Casimir bounds for Mn₈Ni₆ as a hexacapped hexagonal bipyramid

Sites 1…6, 13, 14 are Mn²⁺ (s = 5/2); sites 7…12 are Ni²⁺ (s = 1). H = Σ J Sᵢ·Sⱼ over 36 bonds (model values, cm⁻¹):
J = 8 on 1–7, 1–12, 2–7, 2–8, 3–8, 3–9, 4–9, 4–10, 5–10, 5–11, 6–11, 6–12, 7–13, 8–14, 9–13, 10–14, 11–13, 12–14
J = 6 on 1–2, 1–6, 2–3, 3–4, 4–5, 5–6
J = 4 on 1–13, 1–14, 2–13, 2–14, 3–13, 3–14, 4–13, 4–14, 5–13, 5–14, 6–13, 6–14
Bound E₀, the lowest of its 1.2×10⁹ energies, by splitting H into solvable pieces.

Bounds are rounded outwards (lower ones down, upper ones up). Gaps, the slack and its shares come from the printed numbers.

If H is a sum of pieces, E₀ is at least the sum of their lowest eigenvalues. S(A) sums the spins on the sites A, so S(A)² = Σ s(s+1) + 2Σ Sᵢ·Sⱼ. Two such spins of sizes a and b, coupled to c (written a ⊗ b → c), have S(A)·S(B) = [c(c+1) − a(a+1) − b(b+1)]/2. Images are under the 12 symmetries generated by (2 6)(3 5)(7 12)(8 11)(9 10)(13 14) and (1 2)(3 6)(4 5)(8 12)(9 11).

Minimizing each bond, E₀ ≥ −6×6×(5/2)×(5/2 + 1) − 18×8×1×(5/2 + 1) − 12×4×(5/2)×(5/2 + 1) = −1239. That would need S₁₃·S(1…7,9,11) = −6×8.75 − 3×3.5 = −63, below its minimum −47.5.

A star is a site with some of its neighbours. A linear program shares the couplings among stars:
  3 S₁·S(2,6,7,12,13,14) ≥ −3×(5/2)×(12 + 1) = −97.5 [6 images]
  S₁₃·S(1,6,7,9,11) ≥ −(5/2)×(8 + 1) = −22.5 [6 images]
  5 S₇·S(1,2,13) ≥ −5×1×(15/2 + 1) = −42.5 [6 images]
Pairs in several pieces get their full J: 2×3 = 6 on 1–2; 5 + 3 = 8 on 1–7; 3 + 1 = 4 on 1–13; 5 + 3×1 = 8 on 7–13 (and pairs equivalent by symmetry). So E₀ ≥ −6×97.5 − 6×22.5 − 6×42.5 = −975. No weights do better: ⟨Sᵢ·Sⱼ⟩ = −89/12 on 1–2; −31/12 on 1–7; −6.25 on 1–13; −10/3 on 7–13 (and images) obeys all such inequalities at this energy. But it makes S(1,2,7,13)² = 28.25 + 2×(−89/12 − 2×31/12 − 2×6.25 − 10/3) = −343/12, below its minimum 0.75.

Adding triangles and tetrahedra:
  2 S(1,2,7,13)² ≥ 2×(1/2)×(3/2) = 1.5 [6 images]
  2 S₇·S(1,2,13) ≥ −2×1×(15/2 + 1) = −17 [6 images]
  2 S₁₃·S(7,9,11) ≥ −2×(5/2)×(3 + 1) = −20; likewise S₁₄·S(8,10,12)
  S(1,2,7)² ≥ 0; likewise S(1,6,12)², S(2,3,8)², S(3,4,9)², S(4,5,10)² and S(5,6,11)²
Pairs in several pieces get their full J: 4 + 2 = 6 on 1–2; 4 + 2×2 = 8 on 1–7, 7–13 (and pairs equivalent by symmetry). Subtract the squares' s(s+1) terms, 48×8.75 + 18×2 = 456. So E₀ ≥ 6×1.5 − 6×17 − 2×20 − 456 = −589. Bicliques such as S(13,14)·S(1…6) gain nothing.

S(A)², S(B)² and S(A)·S(B) commute, so mixed pieces are solvable too, bonded or not:
  −(1/20) S₁·S(3,4,5,8,14) + (1/40) S(3,4,5,8,14)² is least at 5/2 ⊗ 2 → 9/2: −(1/20)×5 + (1/40)×6 = −1/10 [12 images]
  −(1/4) S₁·S(3,5,8,10,14) + (1/20) S(3,5,8,10,14)² is least at 5/2 ⊗ 11/2 → 8: −(1/4)×(55/4) + (1/20)×(143/4) = −33/20 [12 images]
  −(1/10) S₇·S(1,2,3,6,9) + (1/40) S(1,2,3,6,9)² is least at 1 ⊗ 2 → 3: −(1/10)×2 + (1/40)×6 = −1/20 [12 images]
  (3/4) S₁·S(2,6,7,13) + (7/40) S(2,6,7,13)² is least at 5/2 ⊗ 9/2 → 2: (3/4)×(−55/4) + (7/40)×(99/4) = −957/160 [12 images]
  (34/5) S₇·S(1,2,13) + (5/4) S(1,2,13)² is least at 1 ⊗ 5/2 → 3/2: (34/5)×(−7/2) + (5/4)×(35/4) = −1029/80 [6 images]
  −(1/20) S₁·S₈ ≥ −(1/20)×(5/2)×1 = −1/8 [12 images]
Pairs in several pieces get their full J: 5/2 + 4×3/4 + 10×1/20 = 6 on 1–2; 2×7/20 + 2×1/10 + 6×1/20 − 4×1/20 − 4×1/4 = 0 on 1–3; 4×1/20 − 4×1/20 = 0 on 1–4; 34/5 + 3/4 + 7/20 + 2×1/10 + 2×1/20 − 2×1/10 = 8 on 1–7; 7/20 + 1/10 + 2×1/20 − 2×1/20 − 2×1/10 − 1/4 = 0 on 1–8; 1/10 + 3×1/20 − 1/4 = 0 on 1–9; 5/2 + 3/4 + 2×7/20 + 2×1/10 + 3×1/20 − 1/20 − 1/4 = 4 on 1–13; 2×1/10 − 2×1/10 = 0 on 7–9; 34/5 + 2×7/20 + 4×1/10 + 2×1/20 = 8 on 7–13 (and pairs equivalent by symmetry). Subtract the squares' s(s+1) terms, 33×(35/4) + (39/10)×2 = 5931/20. So E₀ ≥ −12×1/10 − 12×33/20 − 12×1/20 − 12×957/160 − 6×1029/80 − 12×1/8 − 5931/20 = −2343/5.

Any state's mean energy bounds E₀ from above. A collinear state with 2, 4, 6…12 down frustrates 1–13, 1–14, 2–7, 2–8, 3–13, 3–14, 4–9, 4–10, 5–13, 5–14, 6–11, 6–12 and gives −6×37.5 − 6×25 − 12×20 + 6×20 + 6×25 = −345. In a coupled state Sᵢ acts as gᵢS(A) (projection theorem), with g = 1 at first. Joining A to B adds the energy K times the product S(A)·S(B), where K = Σ J gᵢgⱼ over the bonds between them:
  Align S(2,6) to 5: g = 1/2.
  Align S(3,5) to 5: g = 1/2.
  Align S(7,9,11) to 3: g = 1/3.
  Align S(8,10,12) to 3: g = 1/3.
  S₁ with S(2,6), 5/2 ⊗ 5 → 5/2: product (8.75 − 8.75 − 30)/2 = −15, K = 2×6×(1/2) = 6, energy −90; g scales by (8.75 − 15)/8.75 = −5/7 and 12/7.
  S(7,9,11) with S₁₃, 3 ⊗ 5/2 → 1/2: product (0.75 − 12 − 8.75)/2 = −10, K = 3×8×(1/3) = 8, energy −80; g scales by (12 − 10)/0.75 = 8/3 and −5/3.
  S(7,9,11,13) with S₁₄, 1/2 ⊗ 5/2 → 3: product (12 − 0.75 − 8.75)/2 = 1.25, K = 0, energy 0; g scales by (0.75 + 1.25)/12 = 1/6 and 5/6.
  S(1,2,6) with S₄, 5/2 ⊗ 5/2 → 5: product (30 − 8.75 − 8.75)/2 = 6.25, K = 0, energy 0; g scales by 1/2 and 1/2.
  S(1,2,4,6) with S(3,5), 5 ⊗ 5 → 0: product (0 − 30 − 30)/2 = −30, K = 2×6×(3/7)×(1/2) + 2×6×(1/2)×(1/2) = 39/7, energy −1170/7.
  S(7,9,11,13,14) with S(8,10,12), 3 ⊗ 3 → 0: product (0 − 12 − 12)/2 = −12, K = 3×8×(1/3)×(5/6) = 20/3, energy −80.
So E₀ ≤ −90 − 2×80 − 1170/7 = −2920/7, with S = 0.

method | certified E₀ | relative gap to −432.06
36 bonds | ≥ −1239.00 | 187%
+ 1370 stars | ≥ −975.00 | 126%
+ 36 triangles and tetrahedra | ≥ −589.00 | 36%
+ 129 bicliques | ≥ −589.00 | 36%
66 pieces as above | ≥ −468.60 | 8.5%
best mixed pieces found on pairs, ≤ 6 connected sites, stars or bicliques (0.4 s) | ≥ −466.37 | 7.9%
SDP, ⟨O†O⟩ ≥ 0 for O linear in the spins (13 moments, <0.1 s) | ≥ −515.94 | 19%
SDP, O quadratic (412 moments, 0.5 s) | ≥ −439.62 | 1.7%
collinear | ≤ −345.00 | 20%
coupled | ≤ −417.14 | 3.5%
matrix-product state (80 multiplets kept, S = 0, 6 s) | ≤ −432.06 | 0

Uncertified ⟨Sᵢ·Sⱼ⟩, averaged over images, in the matrix-product state (coupled state in brackets): −7.06 (−7.14) on 1–2, −0.25 (0.00) on 1–7, −0.03 (0.00) on 1–13, −3.17 (−3.33) on 7–13. The last split's slack, −432.06 + 468.6 = 36.54, divides among its pieces by how far their means in that state (from unrounded correlations) exceed their minima:
piece | mean | minimum | share with images
6.8 S₇·S(1,2,13) + 1.25 S(1,2,13)² | −9.99 | −12.8625 | 47%
0.75 S₁·S(2,6,7,13) + 0.175 S(2,6,7,13)² | −5.07 | −957/160 | 30%
−0.25 S₁·S(3,5,8,10,14) + 0.05 S(3,5,8,10,14)² | −1.33 | −1.65 | 11%
−0.05 S₁·S(3,4,5,8,14) + 0.025 S(3,4,5,8,14)² | 0.04 | −0.1 | 5%
−0.1 S₇·S(1,2,3,6,9) + 0.025 S(1,2,3,6,9)² | 0.07 | −0.05 | 4%
−0.05 S₁·S₈ | −0.01 | −0.125 | 4%
Rounding makes the shares total 101%.